An exciton moving across a magnetic field

An electron and a hole with mass ratio m_h/m_e = 1.5 have pseudomomentum K = 0.2 across a field B = 0.2, which puts their guiding centres K/B = 1 apart. In units with reduced mass and Coulomb coupling 1, their relative motion has H = ½(p + A)² + 0.0048(x − 1)² + 0.0048y² − 1/r, with A = (−0.02y, 0.02x, 0). Enclose E, the lowest level with odd parity under z → −z, in the 3D continuum.

Bounds, including intermediate ones, are rounded outwards (lower ones down, upper ones up), and each ε up to which W ≥ 0 is proved is rounded down. Gaps and percentages come from the printed numbers.

Expanded, H = H₀ − 1/r with H₀ = ½p² + 0.005ρ² − 0.0096x + 0.02L_z + 0.0048, where ρ² = x² + y². Its normal modes have Ω⁴ − 0.0208Ω² + 9.216e-5 = 0, or Ω = 0.08 and 0.12, and motion along z is free. So its spectrum in the sector starts at E₀ = 0.1.

By the diamagnetic inequality in the half-space z > 0, 0.445(p + A)² − 1/r ≥ −0.125/0.89. The rest of H is at least 0.0325, so E ≥ −0.1080. Giving 0.435p² to the attraction puts its level n = 2 at −0.125/0.87. Then H₀ − 0.435p² has Ω⁴ − 0.0034Ω² + 8.100e-7 = 0, or Ω = 0.0160555 and 0.0560555; and a classical minimum of −0.001856, so it's at least 0.0341. Together, E ≥ −0.1096. From above, the trial function r e^(−λr) with nℓ, m = 2p, 0 has ⟨H⟩ = 0.5λ² − 0.5λ + 0.0048 + 0.015/λ², and λ = 0.62 gives E ≤ −0.0739.

To prove E ≥ ε, show that H − ε has no negative eigenvalue. For a share t of the kinetic energy, write H − ε = [t(p² + λ²)/2 − 1/r] + W. The bracket is diagonal in the Sturmians, which are Coulomb functions with the common exponent λ and ⟨1/r⟩ = 1. Its entries are tλn − 1, with n = radial nodes + ℓ + 1, so only the first few are negative. If W ≥ 0, then W ≥ WP(PWP)⁻¹PW for any projector P (Aronszajn), and with P on a few Sturmians that leaves a finite matrix. For one function φ, with w = ⟨s, Wφ⟩ on each Sturmian s, the determinant changes sign, so that one negative eigenvalue is lifted, if ⟨φ, Wφ⟩ + Σw²/(tλn − 1) < 0. Sturmians left out of a table have w = 0.

Take t = 0.61, λ = 0.7 and ε = −0.0875. Then H₀ − 0.305p² has Ω⁴ − 0.0086Ω² + 1.225e-5 = 0, or Ω = 0.04245 and 0.08245; and a classical minimum of −3.346e-4, so it's at least 0.062115. That is at least ε + tλ²/2 = 0.06195, so W ≥ 0. For the single Sturmian φ with nℓ, m = 2p, 0, which L_z annihilates,
  Wφ = [0.546/r − 0.1527 + 0.005ρ² − 0.0096x]φ.
The table has each operator's element between s and φ at λ = 1. By scaling, w is their sum with the weights −0.1527/0.7 ≈ −0.218143, 0.005/0.7³ ≈ 0.0145773 and −0.0096/0.7² ≈ −0.0195918, plus 0.546 for s = φ.
s (nℓ, m) | overlap | ρ² | x | w | tλn − 1 | w²/(tλn − 1)
2p, 0 | 2 | 6 | 0 | 0.19718 | −0.146 | −0.26630
3p, 0 | −1 | −9 | 0 | 0.086947 | 0.281 | 0.026903
3d, 1 | 0 | 0 | −3√2/2 | 0.041560 | 0.281 | 0.0061467
3d, −1 | 0 | 0 | 3√2/2 | −0.041560 | 0.281 | 0.0061467
4p, 0 | 0 | 9√10/5 | 0 | 0.082975 | 0.708 | 0.0097244
4d, 1 | 0 | 0 | √3/2 | −0.016967 | 0.708 | 4.07e-4
4d, −1 | 0 | 0 | −√3/2 | 0.016967 | 0.708 | 4.07e-4
4f, 0 | 0 | −12√10/5 | 0 | −0.11063 | 0.708 | 0.017287
5p, 0 | 0 | −3√5/5 | 0 | −0.019558 | 1.135 | 3.37e-4
5f, 0 | 0 | 6√5/5 | 0 | 0.039115 | 1.135 | 0.00135
The last column and ⟨φ, Wφ⟩ = 0.19718 add up to −4.1e-4 < 0. That lifts the bracket's only negative entry, so E ≥ −0.0875.

Now P takes all Sturmians with n ≤ N. The upper bound is Rayleigh–Ritz's in the same shells, with its own λ, and both are checked in interval arithmetic.
N | functions | λ | t | lower | upper | gap/binding | seconds, given λ
2 | 1 | 0.65 | 0.68 | −0.0876 | −0.0735 | 0.077 | 0.01
3 | 4 | 0.55 | 0.82 | −0.0842 | −0.0775 | 0.037 | 0.01
4 | 10 | 0.55 | 0.82 | −0.0834 | −0.0809 | 0.014 | 0.01
6 | 35 | 0.8 | 0.48 | −0.082332 | −0.082189 | 7.8e-4 | 0.02
8 | 84 | 0.8 | 0.48 | −0.0822659 | −0.0822556 | 5.7e-5 | 0.04
11 | 220 | 1 | 0.32 | −0.08226059 | −0.08226015 | 2.4e-6 | 0.2
15 | 560 | 1 | 0.32 | −0.0822603235 | −0.0822603186 | 2.7e-8 | 1
λ and t are only roughly tuned in each row, so a row can do worse than an earlier bound. The binding energy obeys 0.1822603186 ≤ E₀ − E ≤ 0.1822603235, and relative gaps use its lower end. The earlier lower bounds fall short of the best upper one by 14% (diamagnetic inequality), 15% (shared kinetic energy) and 2.9% (one-function projection).

Perturbation theory from −1/8 adds 0.0648 at first order, and −0.04224 (ℓ = 1), −0.007188 (ℓ = 2) and −0.02496 (ℓ = 3) at second order. Its total, −0.1346, is below the best lower bound by 29% of the binding energy.

Keeping only the lowest angular momenta, at N = 8 and the same λ, with t searched afresh:
max ℓ | its weight in ψ at N = 15 (uncertified) | lower | upper
1 | 0.9695 | −0.0869 | −0.0763
2 | 0.0118 | −0.0845 | −0.0783
3 | 0.0174 | −0.08249 | −0.08186
4 | 5.9e-4 | −0.08238 | −0.08204
5 | 6.0e-4 | −0.082281 | −0.082229

At N = 8 and λ = 0.8, a small t leaves more Sturmians with tλn < 1, and a large t makes W ≥ 0 fail sooner:
t | 1/(tλ) | W ≥ 0 is proved up to ε = | lower
0.05 | 25.0 | 0.0814 | none found
0.1 | 12.5 | 0.0628 | none found
0.3 | 4.17 | −0.0125 | −0.082281
0.48 | 2.60 | −0.0817 | −0.0822659
0.71 | 1.76 | −0.1739 | −0.1740

The best Ritz function's moments (uncertified), with the first trial's in brackets, are ⟨1/r⟩ ≈ 0.292 (0.310), ⟨x²⟩ ≈ 3.33 (3.90), ⟨y²⟩ ≈ 3.14 (3.90), ⟨z²⟩ ≈ 14.1 (11.7), ⟨x⟩ ≈ 0.394 (0) and ⟨L_z⟩ ≈ −0.00326 (0).

Other levels, bounded the same way:
sector | level | lower | upper | level − E ≥ | ≤
even in z | 1 | −0.48576 | −0.48575 | −0.40350 | −0.40348

Varying K/B, which leaves E₀ the same:
K/B | binding at least | at most
0.1 | 0.18515 | 0.18516
0.6 | 0.18412 | 0.18414
1 | 0.18226 | 0.18227
1.3 | 0.18025 | 0.18027